Casimir bounds for spins 5/2 on a polyhedron of 6 triangles and 2 quadrilaterals

All 7 sites have spin s = 5/2. H = Σ J Sᵢ·Sⱼ over 13 bonds:
J = 2 on 1–7, 2–3, 2–6, 3–4, 3–6, 3–7, 5–6, 5–7, 6–7
J = 1 on 1–2, 1–3, 4–5, 4–7
Bound E₀, the lowest of its 279,936 energies, by splitting H into solvable pieces.

Bounds are rounded outwards (lower ones down, upper ones up). Gaps, the slack and its shares come from the printed numbers.

If H is a sum of pieces, E₀ is at least the sum of their lowest eigenvalues. S(A) sums the spins on the sites A, so S(A)² = Σ s(s+1) + 2Σ Sᵢ·Sⱼ. Two such spins of sizes a and b, coupled to c (written a ⊗ b → c), have S(A)·S(B) = [c(c+1) − a(a+1) − b(b+1)]/2. Images are under (1 4)(2 5)(3 7).

Minimizing each bond, E₀ ≥ −4×(5/2)×(5/2 + 1) − 9×2×(5/2)×(5/2 + 1) = −192.5. That would need S₃·S(1,2,4,6,7) = −5×8.75 = −43.75, below its minimum −33.75.

A star is a site with some of its neighbours. A linear program shares the couplings among stars:
  0.5 S₃·S(1,2,4,6) ≥ −0.5×(5/2)×(10 + 1) = −13.75; likewise S₇·S(1,4,5,6)
  1.5 S₆·S(2,3,5,7) ≥ −1.5×(5/2)×(10 + 1) = −41.25
  0.5 S₁·S(2,3,7) ≥ −0.5×(5/2)×(15/2 + 1) = −10.625; likewise S₄·S(3,5,7)
  0.5 S₂·S(1,3,6) ≥ −0.5×(5/2)×(15/2 + 1) = −10.625; likewise S₅·S(4,6,7)
  S₃·S(2,4,7) ≥ −(5/2)×(15/2 + 1) = −21.25; likewise S₇·S(1,3,5)
Pairs in several pieces get their full J: 2×0.5 = 1 on 1–2, 1–3; 1 + 2×0.5 = 2 on 1–7, 2–3; 1.5 + 0.5 = 2 on 2–6, 3–6; 2×1 = 2 on 3–7 (and pairs equivalent by symmetry). So E₀ ≥ −2×13.75 − 41.25 − 2×10.625 − 2×10.625 − 2×21.25 = −153.75. No weights do better: ⟨Sᵢ·Sⱼ⟩ = −6.875 on 1–2, 2–3, 4–5, 5–7; −6.25 on 1–3, 3–6, 3–7, 4–7, 6–7; −8.125 on 1–7, 3–4; −7.5 on 2–6, 5–6 obeys all such inequalities at this energy. But it makes S(1,3,7)² = 26.25 + 2×(−2×6.25 − 8.125) = −15, below its minimum 0.75.

Adding triangles:
  S₁·S(2,7) ≥ −(5/2)×(5 + 1) = −15; likewise S₄·S(3,5)
  0.5 S(1,3,7)² ≥ 0.5×(1/2)×(3/2) = 0.375; likewise S(3,4,7)²
  S(2,3,6)² ≥ (1/2)×(3/2) = 0.75; likewise S(5,6,7)²
Pairs in several pieces get their full J: 2×1 = 2 on 1–7, 3–7 (and pairs equivalent by symmetry). Subtract the squares' s(s+1) terms, 9×8.75 = 78.75. So E₀ ≥ −2×15 + 2×0.375 + 2×0.75 − 78.75 = −106.5. Bicliques such as S(1,6)·S(2,3,7) gain nothing.

S(A)², S(B)² and S(A)·S(B) commute, so mixed pieces are solvable too, bonded or not:
  −(47/100) S₁·S(3,4,5,6) + (39/200) S(3,4,5,6)² is least at 5/2 ⊗ 3 → 11/2: −(47/100)×(15/2) + (39/200)×12 = −237/200 [2 images]
  (23/50) S(2,3)·S(1,4,6) + (99/200) S(2,3)² + (9/100) S(1,4,6)² is least at 3 ⊗ 15/2 → 9/2: (23/50)×(−51/2) + (99/200)×12 + (9/100)×(255/4) = −21/400 [2 images]
  (12/25) S₃·S(2,4,6,7) + (1/10) S(2,4,6,7)² is least at 5/2 ⊗ 6 → 7/2: (12/25)×(−35/2) + (1/10)×42 = −21/5 [2 images]
  −(12/25) S₆·S(1,3,4,7) + (33/100) S(1,3,4,7)² is least at 5/2 ⊗ 1 → 7/2: −(12/25)×(5/2) + (33/100)×2 = −27/50
  (19/20) S₆·S(2,3,5,7) + (19/100) S(2,3,5,7)² is least at 5/2 ⊗ 6 → 7/2: (19/20)×(−35/2) + (19/100)×42 = −1729/200
  −(19/100) S₂·S(4,5,7) + (3/40) S(4,5,7)² is least at 5/2 ⊗ 5/2 → 5: −(19/100)×(25/4) + (3/40)×(35/4) = −17/32 [2 images]
  −(2/25) S₁·S₄ ≥ −(2/25)×(5/2)×(5/2) = −1/2
  (1/100) S₁·S₇ ≥ −(1/100)×(5/2)×(5/2 + 1) = −7/80; likewise S₃·S₄
  −(39/50) S₂·S₇ ≥ −(39/50)×(5/2)×(5/2) = −39/8; likewise S₃·S₅
Pairs in several pieces get their full J: 23/50 + 39/100 + 3/20 = 1 on 1–2; 33/50 + 23/50 + 1/5 + 3/20 − 47/100 = 1 on 1–3; 33/50 + 2×9/50 − 2/25 − 2×47/100 = 0 on 1–4; 23/50 + 1/5 − 19/100 − 47/100 = 0 on 1–5; 39/100 + 1/5 + 2×9/50 − 47/100 − 12/25 = 0 on 1–6; 33/50 + 12/25 + 23/50 + 39/100 + 1/100 = 2 on 1–7; 99/100 + 12/25 + 19/50 + 3/20 = 2 on 2–3; 19/50 − 2×19/100 = 0 on 2–5; 19/20 + 23/50 + 39/100 + 1/5 = 2 on 2–6; 39/100 + 19/50 + 1/5 − 19/100 − 39/50 = 0 on 2–7; 19/20 + 12/25 + 23/50 + 39/100 + 1/5 − 12/25 = 2 on 3–6; 33/50 + 2×12/25 + 19/50 = 2 on 3–7 (and pairs equivalent by symmetry). Subtract the squares' s(s+1) terms, (741/100)×(35/4) = 5187/80. So E₀ ≥ −2×237/200 − 2×21/400 − 2×21/5 − 27/50 − 1729/200 − 2×17/32 − 1/2 − 2×7/80 − 2×39/8 − 5187/80 = −19277/200.

Any state's mean energy bounds E₀ from above. A collinear state with 2, 4, 7 down frustrates 1–3, 3–6, 4–7, 5–6 and gives −7×12.5 − 2×6.25 + 2×6.25 + 2×12.5 = −62.5. In a coupled state Sᵢ acts as gᵢS(A) (projection theorem), with g = 1 at first. Joining A to B adds the energy K times the product S(A)·S(B), where K = Σ J gᵢgⱼ over the bonds between them:
  Align S(2,7) to 5: g = 1/2.
  Align S(3,5) to 5: g = 1/2.
  S₁ with S(2,7), 5/2 ⊗ 5 → 5/2: product (8.75 − 8.75 − 30)/2 = −15, K = 1×(1/2) + 2×(1/2) = 1.5, energy −22.5; g scales by (8.75 − 15)/8.75 = −5/7 and 12/7.
  S(1,2,7) with S₆, 5/2 ⊗ 5/2 → 3: product (12 − 8.75 − 8.75)/2 = −2.75, K = 2×2×(6/7) = 24/7, energy −66/7; g scales by 1/2 and 1/2.
  S(1,2,6,7) with S₄, 3 ⊗ 5/2 → 11/2: product (35.75 − 12 − 8.75)/2 = 7.5, K = 1×(3/7) = 3/7, energy 45/14; g scales by (12 + 7.5)/35.75 = 6/11 and 5/11.
  S(1,2,4,6,7) with S(3,5), 11/2 ⊗ 5 → 1/2: product (0.75 − 35.75 − 30)/2 = −32.5, K = 1×(−15/77)×(1/2) + 3×2×(18/77)×(1/2) + 2×(5/11)×(1/2) + 1×(5/11)×(1/2) + 2×2×(3/11)×(1/2) = 141/77, energy −9165/154.
So E₀ ≤ −22.5 − 66/7 + 45/14 − 9165/154 = −1941/22, with S = 1/2.

method | certified E₀ | relative gap to −91.140
13 bonds | ≥ −192.500 | 111%
+ 79 stars | ≥ −153.750 | 69%
+ 7 triangles | ≥ −106.500 | 17%
+ 16 bicliques | ≥ −106.500 | 17%
15 pieces as above | ≥ −96.385 | 5.8%
best mixed pieces found (<0.1 s) | ≥ −95.840 | 5.2%
SDP, ⟨O†O⟩ ≥ 0 for O linear in the spins (12 moments, <0.1 s) | ≥ −107.939 | 18%
SDP, O quadratic (135 moments, <0.1 s) | ≥ −91.627 | 0.53%
collinear | ≤ −62.500 | 31%
coupled | ≤ −88.227 | 3.2%
matrix-product state (54 multiplets kept, S = 1/2, 0.7 s) | ≤ −91.140 | 0

Uncertified ⟨Sᵢ·Sⱼ⟩, averaged over images, in the matrix-product state (coupled state in brackets): −7.20 (−7.44) on 1–2, 1.62 (3.19) on 1–3, −7.15 (−7.44) on 1–7, −2.78 (−3.80) on 2–3, −4.88 (−3.39) on 2–6, −3.28 (−3.39) on 3–6, −3.79 (−3.80) on 3–7. The last split's slack, −91.14 + 96.385 = 5.245, divides among its pieces by how far their means in that state (from unrounded correlations) exceed their minima:
piece | mean | minimum | share with images
−0.48 S₆·S(1,3,4,7) + 0.33 S(1,3,4,7)² | 0.79 | −0.54 | 25%
0.46 S(2,3)·S(1,4,6) + 0.495 S(2,3)² + 0.09 S(1,4,6)² | 0.47 | −0.0525 | 20%
0.48 S₃·S(2,4,6,7) + 0.1 S(2,4,6,7)² | −3.80 | −4.2 | 15%
−0.08 S₁·S₄ | −0.02 | −0.5 | 9%
−0.19 S₂·S(4,5,7) + 0.075 S(4,5,7)² | −0.30 | −17/32 | 9%
0.95 S₆·S(2,3,5,7) + 0.19 S(2,3,5,7)² | −8.22 | −8.645 | 8%
−0.47 S₁·S(3,4,5,6) + 0.195 S(3,4,5,6)² | −1.01 | −1.185 | 7%
−0.78 S₂·S₇ | −4.71 | −4.875 | 6%
0.01 S₁·S₇ | −0.072 | −0.0875 | 1%